The monomer–dimer gas on the edge-decorated triangular lattice with two types of bond

The infinite edge-decorated triangular lattice has sites A, B, C and D in each cell (r₁,r₂). With a bare letter meaning cell 0, the bonds of type 1 are the translates of A–B, B–C(1,−1) and B–D; those of type 2 are the translates of A–B(−1,0), B–C and B–D(0,−1). Dimers cover bonds, no two sharing a site, with activity 3z on type 1 and z on type 2, where z = 1/2. Bound the pressure p = lim (ln Z)/N per site.

Bounds are rounded outwards (lower ones down, upper ones up). Gaps and percentages come from the printed numbers.

By Heilmann–Lieb the matching polynomial's roots are real, with squares x ≤ 4×11 = 44, as a path continues along bonds of total weight at most 11. So p is the mean of g(x) = ½ ln(1 + (1/2)x), whose derivatives alternate in sign. By Godsil, ⟨xᵏ⟩ counts closed walks of length 2k on the tree of self-avoiding paths, each outward step weighted by its activity over z.

From A, C or D, the paths of 1, 2, … steps weigh 4, 38, 60, 594, 900, and the closed walks of 2, 4, … steps 4, 4² + 3×9 + 11 = 54, 4³ + 2×4×38 + 3×9² + 11² + 60 = 792, then 12294 and 198504.
From B, the paths of 1, 2, … steps weigh 12, 18, 180, 270, 2700, and the closed walks of 2, 4, … steps 12, 12² + 3×3×1 + 3×3 = 162, 12³ + 2×12×18 + 3×3×1² + 3×3² + 180 = 2376, then 36882 and 595512.
With two rings of 6 bonds per cell, of total weight 54, the mean first departs from that on the tree of all non-reversing paths at k = 6: 4945698 − 12×54/4 = 4945536.

For k = 0, 1, …, the moments mₖ = ⟨xᵏ⟩ begin 1, 6, 81, 1188, 18441, 297756, 4945536, 83887488. The means of (44 − x)xᵏ begin 38, 183, 2376, 33831, 513648, 8155728.

A Gauss, Radau or Lobatto rule replaces the spectrum by a few weighted nodes with the same moments up to order K, fixing none, one or both ends of x's range as nodes. The others are the roots of a polynomial that is orthogonal under the weight which vanishes at those ends. The rule integrates a Hermite interpolant of g, whose remainder has one sign, so rules with a node at 0 give lower bounds and the others upper bounds.
K = 1: Lobatto gives (19/22) g(0) + (3/22) g(44), so p ≥ 0.213.
   Gauss gives g(6), so p ≤ 0.694.
K = 2: Radau gives (5/9) g(0) + (4/9) g(27/2), so p ≥ 0.455.
   Radau gives 0.9698 g(183/38) + (45/1489) g(44) ≈ 0.595 + 0.047, so p ≤ 0.642.
K = 3: Lobatto gives 0.5433 g(0) + 0.45443 g(792/61) + 0.002270 g(44) ≈ 0 + 0.4576 + 0.0036, so p ≥ 0.461.
   Gauss, from the roots of 5x² − 78x + 63, gives 0.6296 g((39 − 3√134)/5) + 0.3704 g((39 + 3√134)/5) ≈ 0.112 + 0.394, so p ≤ 0.506.
K = 4: Radau, from the roots of 7x² − 178x + 1017, gives (172/339) g(0) + 0.2789 g((89 − √802)/7) + 0.21376 g((89 + √802)/7) ≈ 0 + 0.233 + 0.239, so p ≥ 0.472.
   Radau, from the roots of 6311x² − 94530x + 60633, gives 0.6105 g(0.6715) + 0.38896 g(14.307) + 0.0005720 g(44) ≈ 0.0884 + 0.4081 + 0.0009, so p ≤ 0.498.
K = 5: Lobatto, from the roots of 6737x² − 168088x + 936927, gives 0.5058 g(0) + 0.26757 g(8.4064) + 0.22662 g(16.544) + 3.449×10⁻⁵ g(44) ≈ 0 + 0.22065 + 0.25234 + 0.00005, so p ≥ 0.4730.
   Gauss, from the roots of 86x³ − 2319x² + 14556x − 1665, gives 0.52779 g(0.11654) + 0.28948 g(9.6713) + 0.18273 g(17.177) ≈ 0.01495 + 0.25532 + 0.20654, so p ≤ 0.4769.
K = 6: Radau, from the roots of 370x³ − 13803x² + 159912x − 563013, gives 0.5009 g(0) + 0.160202 g(6.69746) + 0.218370 g(12.6559) + 0.12051 g(17.952) ≈ 0 + 0.117739 + 0.217463 + 0.138597, so p ≥ 0.4737.
   Radau, from the roots of 6950078x³ − 183960333x² + 1124674968x − 101417283, gives 0.5232 g(0.09154) + 0.28264 g(9.3764) + 0.19420 g(17.001) + 8.898×10⁻⁶ g(44) ≈ 0.01171 + 0.24567 + 0.21861 + 0.00001, so p ≤ 0.4760.

Gaps are relative to the last row's midpoint, p ≈ 0.474, and K = 9 is skipped.
K | p ≥ | p ≤ | gap/p
6 | 0.4737 | 0.4760 | 0.49%
7 | 0.47382 | 0.47411 | 0.061%
8 | 0.47387 | 0.47404 | 0.036%
10 | 0.473876 | 0.473889 | 0.0027%
11 | 0.4738763 | 0.4738778 | 0.00032%
These rules and 11 exact moments took 0.1 s. The Mayer series begins 3/2 − 81/16 + 99/4 − 18441/128 ≈ −122.9, with growing terms. At K = 8, knowing only x ≤ 88 gives p ≤ 0.47407, and having no ceiling p ≤ 0.47411, which multiply the gap by 1.2 and 1.4.

The covered share of the sites is ρ = ⟨zx/(1 + zx)⟩. Its derivatives in x alternate too, and the rules without the top node are Padé approximants. These are the first few.
ρ ≤ 6z/(1 + 6z) = 0.7500
ρ ≥ 12z/(2 + 27z) ≥ 0.3870
ρ ≤ (30z + 63z²)/(5 + 78z + 63z²) ≤ 0.5147
ρ ≥ (42z + 501z²)/(7 + 178z + 1017z²) ≥ 0.4175
ρ ≤ (516z + 6948z² + 1665z³)/(86 + 2319z + 14556z² + 1665z³) ≤ 0.4327
K = 11 gives 0.4206220 ≤ ρ ≤ 0.4206309. The Bethe approximation, which ignores rings, gives p ≈ 0.4738735, and that lies 0.00059% of p below the lower bound.